Effective mass along ∇x from the ground state's density, in an oblique lattice with plane group p1

In the infinite continuum, H = −∇² + (∇²√ρ)/√ρ has ground state √ρ, where

ρ = 1 + 0.2 C₁ + 0.4 C₂ + 0.25 C₃ + 0.2 C₄
C₁ = cos x
C₂ = sin x
C₃ = cos y
C₄ = sin(x − y)

The coordinates are the phases of the reciprocal basis vectors, in which ∇² = ∂x² + 0.5∂x∂y + 2∂y². For small k along ∇x the lowest band is φ|k|². Bound φ = m/m*, which is also a mean-field condensate's superfluid fraction at this density.

Bounds are rounded outwards (lower ones down, upper ones up). Percentages come from the printed numbers.

For periodic u, the state √ρ exp(iκ(x + u)) has energy κ²J, where J = ⟨ρ|∇(x + u)|²⟩ is a mean over the cell. The best u is exact to order κ², so φ = min J. Subdividing the cell proves 0.39 ≤ ρ ≤ 1.89, so φ ≥ 0.39. By Cauchy–Schwarz, any conserved current also gives a lower bound. A uniform one gives φ ≥ 1/⟨1/ρ⟩ ≥ 0.85. At fixed x, ρ averages to 1 + 0.2 cos x + 0.4 sin x, so the best u(x) gives the harmonic mean of that, φ ≤ 0.90.

Any u has a residual r = ∇·ρ∇(x + u), and correcting it would lower J by exactly ⟨r (−∇·ρ∇)⁻¹ r⟩. Replacing ρ there by its extremes puts the minimum between J − R/0.39 and J − R/1.89, where R = ⟨r (−∇²)⁻¹ r⟩. These 15 waves are needed, with −∇²f = tf:

wave | t | mean square
f₁ = cos x | 1 | 1/2
f₂ = sin x | 1 | 1/2
f₃ = sin y | 2 | 1/2
f₄ = cos(x − y) | 2.5 | 1/2
f₅ = cos y | 2 | 1/2
f₆ = sin(x − y) | 2.5 | 1/2
f₇ = cos(x + y) | 3.5 | 1/2
f₈ = sin(x + y) | 3.5 | 1/2
f₉ = cos 2x | 4 | 1/2
f₁₀ = sin 2x | 4 | 1/2
f₁₁ = cos(2x − y) | 5 | 1/2
f₁₂ = sin(2x − y) | 5 | 1/2
f₁₃ = cos(x − 2y) | 8 | 1/2
f₁₄ = sin 2y | 8 | 1/2
f₁₅ = sin(2x − 2y) | 10 | 1/2

∇x·∇C₁ = −f₂, ∇x·∇C₂ = f₁, ∇x·∇C₃ = −0.25 f₃ and ∇x·∇C₄ = 0.75 f₄. So u = 0 has r = 0.4 f₁ − 0.2 f₂ − 0.0625 f₃ + 0.15 f₄ and R = 0.4²×(1/2)/1 + 0.2²×(1/2)/1 + 0.0625²×(1/2)/2 + 0.15²×(1/2)/2.5 ≈ 0.1055, giving 0.72 ≤ φ ≤ 0.95, which gains nothing from below. Next vary u in f₁, f₂, f₃ and f₄.

−∇·(C₁∇f₁) = f₉
−∇·(C₂∇f₁) = f₁₀
−∇·(C₃∇f₁) = (3/8) f₄ + (5/8) f₇
−∇·(C₄∇f₁) = −(1/8) f₃ + (7/8) f₁₂
−∇·(C₁∇f₂) = f₁₀
−∇·(C₂∇f₂) = −f₉
−∇·(C₃∇f₂) = (3/8) f₆ + (5/8) f₈
−∇·(C₄∇f₂) = (1/8) f₅ − (7/8) f₁₁
−∇·(C₁∇f₃) = −(7/8) f₆ + (9/8) f₈
−∇·(C₂∇f₃) = (7/8) f₄ − (9/8) f₇
−∇·(C₃∇f₃) = 2 f₁₄
−∇·(C₄∇f₃) = −(1/8) f₁ + (15/8) f₁₃
−∇·(C₁∇f₄) = (7/8) f₅ + (13/8) f₁₁
−∇·(C₂∇f₄) = (7/8) f₃ + (13/8) f₁₂
−∇·(C₃∇f₄) = (3/8) f₁ + (17/8) f₁₃
−∇·(C₄∇f₄) = (5/2) f₁₅

With coefficients c₁, c₂, c₃ and c₄, J = 1 − 0.4 c₁ + 0.2 c₂ + 0.0625 c₃ − 0.15 c₄ + 0.5 c₁² − 0.025 c₁c₃ + 0.09375 c₁c₄ + 0.5 c₂² + c₃² + 0.35 c₃c₄ + 1.25 c₄². Near its minimum, u = 0.39 f₁ − 0.2 f₂ − 0.04 f₃ + 0.05 f₄ has J ≈ 0.8963 and
r = 0.0043125 f₁ + 0.00975 f₃ + 0.0024375 f₄ − 0.00375 f₅ + 0.01175 f₆ − 0.0789375 f₇ + 0.04025 f₈ − 0.158 f₉ − 0.116 f₁₀ − 0.05125 f₁₁ − 0.10075 f₁₂ − 0.0115625 f₁₃ + 0.02 f₁₄ − 0.025 f₁₅.
Then R ≈ 0.00733 (its largest parts being 43% from f₉, 23% from f₁₀ and 14% from f₁₂), so 0.877 ≤ φ ≤ 0.893. The best u has the symmetry of ∇x·∇ρ, and all such waves up to a cutoff give:

symmetrized waves in u | J ≤ | φ ≥ | φ ≤ | width/(1 − φ) | time
6 with t ≤ 2.5 | 0.897 | 0.877 | 0.893 | 14% | 0.9 ms
18 with t ≤ 8 | 0.88886 | 0.88768 | 0.88862 | 0.84% | 0.7 ms
42 with t ≤ 19 | 0.888358 | 0.888334 | 0.888353 | 0.017% | 1 ms
94 with t ≤ 40 | 0.88834698 | 0.88834687 | 0.88834696 | 8.1×10⁻⁵% | 1 ms

So 1.12568629 ≤ m*/m ≤ 1.12568642. Second order in ρ − 1 gives 1 − 0.1055, which is provably too high, by about 5.5% of 1 − φ. Along ∇y, φ lies in [0.955, 0.956], so that direction is lighter.

Changing the modulation gives:

ρ | second order | certified φ
1 + 0.1 C₁ + 0.2 C₂ + 0.125 C₃ + 0.1 C₄ | 0.974 | [0.973, 0.974]
1 + 0.4 C₂ + 0.25 C₃ + 0.2 C₄ | 0.915 | [0.911, 0.912]
1 + 0.2 C₁ + 0.25 C₃ + 0.2 C₄ | 0.975 | [0.973, 0.974]
1 + 0.2 C₁ + 0.4 C₂ + 0.2 C₄ | 0.896 | [0.887, 0.888]
1 + 0.2 C₁ + 0.4 C₂ + 0.25 C₃ | 0.899 | [0.891, 0.892]